Electrons at fillings 1/9, 1/3 and 1/2 of the lowest Landau level, with Yukawa repulsion

Spin-polarized electrons on the infinite plane are confined to the lowest Landau level, with ν particles per flux quantum. Lengths are in magnetic lengths ℓ, and energies in e²/ℓ. The pair potential is v(r) = exp(−0.2r)/r, with transform v̂(k) = 2π/√(k² + 0.04). We bound ε, the least interaction energy per particle less the uniform mean field, in this projected model.

Bounds are rounded outwards: lower ones and their terms down, and upper ones (the trial states' energies) up. Gaps and percentages come from the printed numbers.

The guiding centres Rⱼ have a structure factor s = ⟨|Σⱼ exp(ik·Rⱼ)|²⟩/N ≥ 0, averaged over angles and without the mean density's peak. Write x = k² and [f] = ∫s f exp(−x/2) dx. A particle has on average aₘ = 2ν − 2(−1)ᵐ + [Lₘ] ≥ 0 partners of relative angular momentum m, with Laguerre's Lₘ(x). The statistics make aₘ = 0 for even m. With U = v̂/(4π), ε = ε₀ + [U]/2, where ε₀ = −½∫U exp(−x/2) dx = −0.53798, rounded down. Since s ≥ 0, any W ≤ U has [W] ≤ [U]. A certificate is a W whose moment the constraints bound from below. Interval arithmetic proves each inequality for all x > 0.

Those are the pair constraints. For three-fermion operators O, ⟨O†O + OO†⟩ ≥ 0 gives matrix conditions on the same unknowns. T2 is for a pair with odd m and a hole with angular momentum j about it, up to some m + j. Its diagonal is aₘ/4 + [ψ] ≥ 1, where ψ = 2(i!/(i + l)!) xˡ Lᵢ⁽ˡ⁾(x)² exp(−x/2), i = min(m, j) and l = |m − j|. T1 is for three particles, up to some total angular momentum, and starts with 3a₁ + a₃ ≥ 16 − 16/(3ν).

ν = 1/9.
W = 0.548L₀ + 0.148L₁ + 0.061L₂ + 0.029L₃ + 0.012L₄ + 0.005L₅ = 0.803 − 0.43x + 0.27x²/2 − 0.127x³/6 + 0.037x⁴/24 − 0.005x⁵/120 ≤ U

x | 0.5 | 1.1 | 2 | 4.9 | 7 | 12.9
U | 0.6804 | 0.4683 | 0.3501 | 0.2250 | 0.1884 | 0.1390
W | 0.6192 | 0.4674 | 0.3370 | 0.2182 | 0.1491 | 0.0908

So [W] = 0.878 − 1.606ν + 0.148a₁ + 0.029a₃ + 0.005a₅, and ε ≥ −0.53798 + 0.34977 = −0.18821.

ν = 1/3. Use T2 for m = 1 and j = 2, with ψ = x(2 − x)² exp(−x/2). The optimum with pair constraints alone violates it, with a₁/4 + [ψ] = 0.851.
W = 0.446L₀ + 0.08175L₁ + 0.015L₂ + 0.002L₃ + 0.011ψ = 0.54475 − 0.11775x + 0.021x²/2 − 0.002x³/6 + 0.011ψ ≤ U

x | 0.5 | 1 | 2.4 | 4 | 6 | 13
U | 0.6804 | 0.4903 | 0.3201 | 0.2488 | 0.2034 | 0.1385
W | 0.4981 | 0.4438 | 0.3193 | 0.2442 | 0.1968 | 0.0822

So [W] = 0.7655 − 1.0895ν + 0.079a₁ + 0.002a₃ + 0.011(a₁/4 + [ψ] − 1), and ε ≥ −0.53798 + 0.20116 = −0.33682.

ν = 1/2. Use T2 for m = 1 and j = 4, with ψ = (1/12)x³(4 − x)² exp(−x/2). The optimum with pair constraints alone violates it, with a₁/4 + [ψ] = 0.565.
W = 0.4208L₀ + 0.082275L₁ + 0.0123L₂ + 0.0256L₃ + 0.0219ψ = 0.540975 − 0.183675x + 0.0891x²/2 − 0.0256x³/6 + 0.0219ψ ≤ U

x | 0.5 | 1 | 2 | 2.9 | 4 | 5.4 | 7 | 10
U | 0.6804 | 0.4903 | 0.3501 | 0.2916 | 0.2488 | 0.2144 | 0.1884 | 0.1578
W | 0.4619 | 0.4075 | 0.3392 | 0.2916 | 0.2460 | 0.2142 | 0.1449 | −0.6648

So [W] ≥ 0.26790 + 0.0219(a₁/4 + [ψ] − 1) + 0.0256(3a₁ + a₃ − 16/3), and ε ≥ −0.53798 + 0.13395 = −0.40403.

Upper bounds come from Hartree–Fock states. Uniform occupation gives νε₀, and each density wave adds its direct energy less its exchange. Laughlin's 1/p state has aₘ = 0 for m < p, so its energy is at most the largest that the constraints then allow. Each crystal starts as named and is iterated towards self-consistency, which changes its pattern where marked.

State | ν = 1/9 | ν = 1/3 | ν = 1/2
uniform occupation | −0.0597 | −0.1793 | −0.2689
stripes | −0.1439 (period 6.2) | −0.2811 (period 4.3) | −0.3506 (period 4)
triangular Wigner crystal | −0.1692 | −0.3043 | −0.3588
triangular crystal of 2-particle bubbles | −0.1606 (relaxed to a honeycomb) | −0.2693 | −0.3511
Laughlin fluid | −0.0562 (1/9) | −0.2014 (1/3) | –
domains of Laughlin's 1/3 and 2/3 | – | – | −0.1747

Optimized lower bounds follow, first from the pair constraints up to a given m, and last with one group of them left out.

Constraints | ν = 1/9 | ν = 1/3 | ν = 1/2 | Time
s ≥ 0 alone | −0.5380 | −0.5380 | −0.5380 | –
m ≤ 1 | −0.2443 | −0.3468 | −0.4136 | 0.03 s
m ≤ 3 | −0.2013 | −0.3370 | −0.4136 | 0.04 s
m ≤ 5 | −0.1856 | −0.3370 | −0.4136 | 0.04 s
m ≤ 7 | −0.1788 | −0.3370 | −0.4097 | 0.06 s
m ≤ 11 | −0.1743 | −0.3361 | −0.4095 | 0.08 s
m ≤ 15 | −0.1737 | −0.3358 | −0.4095 | 0.1 s
m ≤ 19 | −0.1737 | −0.3357 | −0.4094 | 0.1 s
pairs and T1 to 15 | −0.1737 | −0.3357 | −0.3942 | 0.2 s
pairs and T2 to 4 | −0.1737 | −0.3346 | −0.4082 | 0.1 s
pairs and T2 to 10 | −0.1737 | −0.3300 | −0.3900 | 0.3 s
pairs and T1 to 15 and T2 to 16 | −0.1737 | −0.3284 | −0.3889 | 1.1 s
m ≤ 19 without the statistics' zeros | −0.1737 | −0.3367 | −0.4130 | –
m ≤ 19 without aₘ ≥ 0 | −0.3097 | −0.3668 | −0.4096 | –

With gaps relative to the best trial state's gain over uniform occupation:
At ν = 1/9, −0.1737 ≤ ε ≤ −0.1692 (4.1%); T1 and T2 add nothing visible to the pair constraints.
At ν = 1/3, −0.3284 ≤ ε ≤ −0.3043 (19%); T1 and T2 close 23% of the gap that pairs leave.
At ν = 1/2, −0.3889 ≤ ε ≤ −0.3588 (33%); T1 and T2 close 41% of the gap that pairs leave.

The first amplitudes at the relaxations' optima are uncertified, and 0 means under 0.0005.

m | 1 | 3 | 5 | 7
pseudopotential Vₘ | 0.287 | 0.137 | 0.0889 | 0.0644
ν = 1/9: aₘ with pair constraints | 0 | 0 | 0 | 0
with T1 and T2 | 0 | 0 | 0 | 0
in the best trial state | 0 | 0.0007 | 0.01 | 0.06
ν = 1/3: aₘ with pair constraints | 0 | 0.38 | 4.95 | 0.90
with T1 and T2 | 0 | 1.49 | 2.31 | 1.23
in the best trial state | 0.28 | 1.40 | 2.08 | 1.52
ν = 1/2: aₘ with pair constraints | 0.17 | 4.64 | 1.58 | 0
with T1 and T2 | 0.71 | 3.20 | 2.04 | 1.27
in the best trial state | 1.17 | 2.58 | 1.99 | 1.50